Frustrating spins 1 on an edge-capped square

All 5 sites have spin s = 1. H = Σ J Sᵢ·Sⱼ over 6 bonds:
J = 3 on 2–3, 3–4
J = 2 on 1–5, 2–5
J = x on 1–2, 1–4
As x rises from 0, bound the first point x* at which the ground state's total spin changes.

Bounds are rounded outwards (lower ones down, upper ones up), and the intercepts and slopes of the states' lines are rounded up. Percentages come from the printed bounds.

Write H = A + xB. For x ≤ 0, Lieb–Mattis applies to the sublattices {1,2,4} and {3,5}, of spins 3×1 = 3 and 2×1 = 2, so S = 1. Let E be the lowest energy with S = 1, and F that of the other 5 sectors. Certified diagonalization (<0.1 s) gives, at x = 0:
S | multiplets | energy ≥ | slope ⟨B⟩ ≤
0 | 6 | −13.293 | −1.089
1 | 15 | −14.592 | 1.591
2 | 15 | −11.359 | 1.629
3 | 10 | −6.461 | 1.603
4 | 4 | 0.334 | 1.674
The one sector left out has energy ≥ 9.999.

Split B into solvable pieces, with S(…) summing spins:
  S₁·S(2,4) ≥ −1×(2 + 1) = −3
So B ≥ −3. By Weyl, F ≥ −13.293 − 3x while E's state at x = 0 gives E ≤ −14.591 + 1.591x, so x* ≥ 1.298/4.591 ≥ 0.282.

E and F are concave, so they lie above their chords and below their states' lines ⟨A⟩ + x⟨B⟩. The spin holds while one of E's lines is under F's chords, and has changed once one of F's lines is under E's chords. A coarse scan first finds the spin changed at x = 1, so start there.
x = 1: E ≥ −13.251 with line −14.05 + 0.8x, and F ≥ −14.551 (S = 0) with line −13.146 − 1.404x.
  −14.591 + 1.591x minus F's chord is −1.298 at 0 and 1.551 at 1, so x* ≥ 1×1.298/2.849 ≥ 0.455.
  −13.146 − 1.404x minus E's chord is 1.446 at 0 and −1.299 at 1, so x* ≤ 1×1.446/2.745 ≤ 0.527.
x = 0.5: E ≥ −13.841 with line −14.536 + 1.393x, and F ≥ −13.883 (S = 0) with line −13.251 − 1.263x.
  −14.536 + 1.393x minus F's chord is −1.243 at 0 and 0.0435 at 0.5, so x* ≥ 0.5×1.243/1.2865 ≥ 0.4830.
  −13.251 − 1.263x minus E's chord is 1.341 at 0 and −0.0415 at 0.5, so x* ≤ 0.5×1.341/1.3825 ≤ 0.4850.
x = 0.484: E ≥ −13.8627 with line −14.541 + 1.4016x, and F ≥ −13.8627 (S = 0) with line −13.2535 − 1.2586x.
  −14.541 + 1.4016x minus F's chord is −1.248 at 0 and 0.0000744 at 0.484, so x* ≥ 0.484×1.248/1.2480744 ≥ 0.4839.
  −13.2535 − 1.2586x minus E's chord is 0.0000376 at 0.484 and −0.0418 at 0.5, so x* ≤ 0.484 + 0.016×0.0000376/0.0418376 ≤ 0.4841.

So 0.4839 ≤ x* ≤ 0.4841. The width is 0.041% of the lower end, and Weyl's bound reached 58% of that end. To first order in x, S = 0 would cross at (−13.293 + 14.592)/(1.591 + 1.089) ≈ 0.485. Classical spins start to cant near 0.419. Further diagonalization finds a ground state with S = 0 at x = 0.485, 1 and 2; S = 1 at x = 3, 4, 6, 10 and 20.